The order of the low levels of He₂H₂⁴⁺ (square, R = 1.5 bohr)

Two electrons move in the continuum around fixed nuclei: He(1), He(2), H(1) and H(2) go round a square of side R, where R = 1.5. In atomic units Ĥ = h₁ + h₂ + 1/r₁₂, with h = −∇²/2 − 2/r_He(1) − 2/r_He(2) − 1/r_H(1) − 1/r_H(2). Energies omit the nuclear repulsion, 1/1.5 + 2·2/1.5 + 4/1.5 + 2·2/2.121 ≈ 7.886. The point group is C2v, with He(1) at (0, 0.75, 0.50), He(2) at (0, −0.75, 0.50), H(1) at (0, −0.75, −1.00) and H(2) at (0, 0.75, −1.00). Levels are numbered 1¹A₁, 2¹A₁, … in each sector. How much of their order can be proved?

Bounds are rounded outwards (lower ones down, upper ones up). Gaps come from the printed numbers.

The states of h below −0.82 are counted by the eigenvalues above 1 of its Birman–Schwinger kernel. Expanding that in 2024 Sturmians, with a bound on the rest, shows that eigenvalue number 30 is at most 0.977, so there are only 29: 12×a₁ + 7×b₂ + 7×b₁ + 3×a₂. Gaussian orbitals |i⟩ approximate those, and 5×a₁ + 3×b₂ + a₂ + b₁ more allow for correlation. Bounds on their residuals prove h ≥ Σ eᵢ|i⟩⟨i| − 0.82(1 − P), where P projects on all 39. These are the main ones used below, with their radius about the centre of charge, their mean inverse distance from each kind of centre (which shows where they sit) and their e:

orbital | √⟨r²⟩ | ⟨1/r_He(1)⟩ | ⟨1/r_H(1)⟩ | e
1a₁ | 1.04 | 1.35 | 0.64 | −4.855
1b₂ | 1.22 | 1.41 | 0.61 | −3.962
2a₁ | 1.43 | 0.71 | 1.03 | −3.250
1b₁ | 1.60 | 0.69 | 0.56 | −2.581
2b₂ | 1.8 | 0.65 | 0.94 | −2.365
3a₁ | 2.2 | 0.62 | 0.48 | −2.145
4a₁ | 1.9 | 0.69 | 0.52 | −2.007
1a₂ | 2.2 | 0.56 | 0.48 | −1.773
5a₁ | 2.2 | 0.55 | 0.52 | −1.762

Without repulsion a configuration has its bare energy, the sum of its e. A state with an electron outside P is only known to lie above −4.855 − 0.82 = −5.675, a ceiling on every bound from these orbitals. Bazley's projection restores part of the repulsion: by Cauchy–Schwarz, 1/r₁₂ is at least the operator that is (Q r₁₂ Q)⁻¹ on a set Q of configurations and 0 elsewhere, so that replacement lowers every level. Here Q holds all 1521 products, and the true Ĥ in the same space gives upper bounds (40 s). Each gap is relative to the level's distance below the one-electron ion at −4.853.

level | leading configuration (uncertified) | its bare energy | lower | upper | gap
1¹A₁ | (1a₁)² 95% | −4.855 − 4.855 = −9.710 | −8.806 | −8.763 | 1.1%
1³B₂ | 1a₁ 1b₂ over 99% | −4.855 − 3.962 = −8.817 | −8.189 | −8.177 | 0.36%
1¹B₂ | 1a₁ 1b₂ 94% | −4.855 − 3.962 = −8.817 | −7.723 | −7.633 | 3.2%
1³A₁ | 1a₁ 2a₁ 99% | −4.855 − 3.250 = −8.105 | −7.528 | −7.517 | 0.41%
2¹A₁ | 1a₁ 2a₁ 91% | −4.855 − 3.250 = −8.105 | −7.410 | −7.384 | 1.0%
3¹A₁ | (1b₂)² 85% | −3.962 − 3.962 = −7.924 | −7.050 | −6.978 | 3.4%
1³B₁ | 1a₁ 1b₁ 98% | −4.855 − 2.581 = −7.436 | −6.858 | −6.836 | 1.1%
1¹B₁ | 1a₁ 1b₁ 95% | −4.855 − 2.581 = −7.436 | −6.774 | −6.728 | 2.5%
2¹B₂ | 1a₁ 2b₂ 56% | −4.855 − 2.365 = −7.220 | −6.756 | −6.747 | 0.48%
2³B₂ | 1a₁ 2b₂ 71% | −4.855 − 2.365 = −7.220 | −6.707 | −6.694 | 0.71%
3³B₂ | 1b₂ 2a₁ 71% | −3.962 − 3.250 = −7.212 | −6.609 | −6.594 | 0.86%
2³A₁ | 1a₁ 3a₁ 96% | −4.855 − 2.145 = −7.000 | −6.503 | −6.491 | 0.73%
3¹B₂ | 1b₂ 2a₁ 53% | −3.962 − 3.250 = −7.212 | −6.450 | −6.390 | 3.9%
4¹A₁ | 1a₁ 3a₁ 91% | −4.855 − 2.145 = −7.000 | −6.436 | −6.407 | 1.9%
3³A₁ | 1a₁ 4a₁ 95% | −4.855 − 2.007 = −6.862 | −6.326 | −6.307 | 1.3%
5¹A₁ | 1a₁ 4a₁ 84% | −4.855 − 2.007 = −6.862 | −6.276 | −6.238 | 2.7%
1¹A₂ | 1a₁ 1a₂ 80% | −4.855 − 1.773 = −6.628 | −6.178 | −6.162 | 1.2%
1³A₂ | 1a₁ 1a₂ 90% | −4.855 − 1.773 = −6.628 | −6.164 | −6.146 | 1.4%
4³A₁ | 1a₁ 5a₁ 93% | −4.855 − 1.762 = −6.617 | −6.151 | −6.132 | 1.5%

The same calculation puts every other level at −6.131 or above, so exactly 10·1 + 9·3 = 37 states lie lower, counting each level's spin and spatial degeneracy. The proved order is 1¹A₁ < 1³B₂ < 1¹B₂ < 1³A₁ < 2¹A₁ < 3¹A₁ < 1³B₁ < {1¹B₁, 2¹B₂} < 2³B₂ < 3³B₂ < 2³A₁ < {3¹B₂, 4¹A₁} < 3³A₁ < 5¹A₁ < {1¹A₂, 1³A₂, 4³A₁}, with chains of overlapping enclosures in braces. Within braces, 1¹A₂ lies below 4³A₁. Repulsion puts 2³A₁ below 3¹B₂, although 1a₁ 3a₁ starts 0.212 above 1b₂ 2a₁.

Separate Temple–Lehmann bounds with correlated Gaussians narrow 1¹A₁ to [−8.7676346, −8.7676056], 1³B₂ to [−8.1778108, −8.1777910] and 1¹B₂ to [−7.6438244, −7.6437453].

Where one configuration makes up at least half of both a triplet and a singlet of the same symmetry, the best of these enclosures test Hund's rule. The means are those of the pure configuration in each spin:

configuration | levels | ⟨r₁₂⟩ | ⟨1/r₁₂⟩ | singlet − triplet | lower level
1a₁ 1b₂ | 1³B₂, 1¹B₂ | 1.72, 1.04 | 0.652, 1.31 | [0.5339666, 0.5340655] | triplet
1a₁ 2a₁ | 1³A₁, 2¹A₁ | 1.89, 1.62 | 0.603, 0.800 | [0.107, 0.144] | triplet
1a₁ 1b₁ | 1³B₁, 1¹B₁ | 1.86, 1.65 | 0.623, 0.775 | [0.062, 0.130] | triplet
1a₁ 2b₂ | 2³B₂, 2¹B₂ | 2.04, 2.00 | 0.568, 0.654 | [−0.062, −0.040] | singlet
1b₂ 2a₁ | 3³B₂, 3¹B₂ | 1.89, 1.85 | 0.605, 0.702 | [0.144, 0.219] | triplet
1a₁ 3a₁ | 2³A₁, 4¹A₁ | 2.20, 2.12 | 0.537, 0.663 | [0.055, 0.096] | triplet
1a₁ 4a₁ | 3³A₁, 5¹A₁ | 2.01, 1.96 | 0.590, 0.685 | [0.031, 0.088] | triplet
1a₁ 1a₂ | 1³A₂, 1¹A₂ | 2.25, 2.23 | 0.522, 0.564 | [−0.032, 0.002] | undecided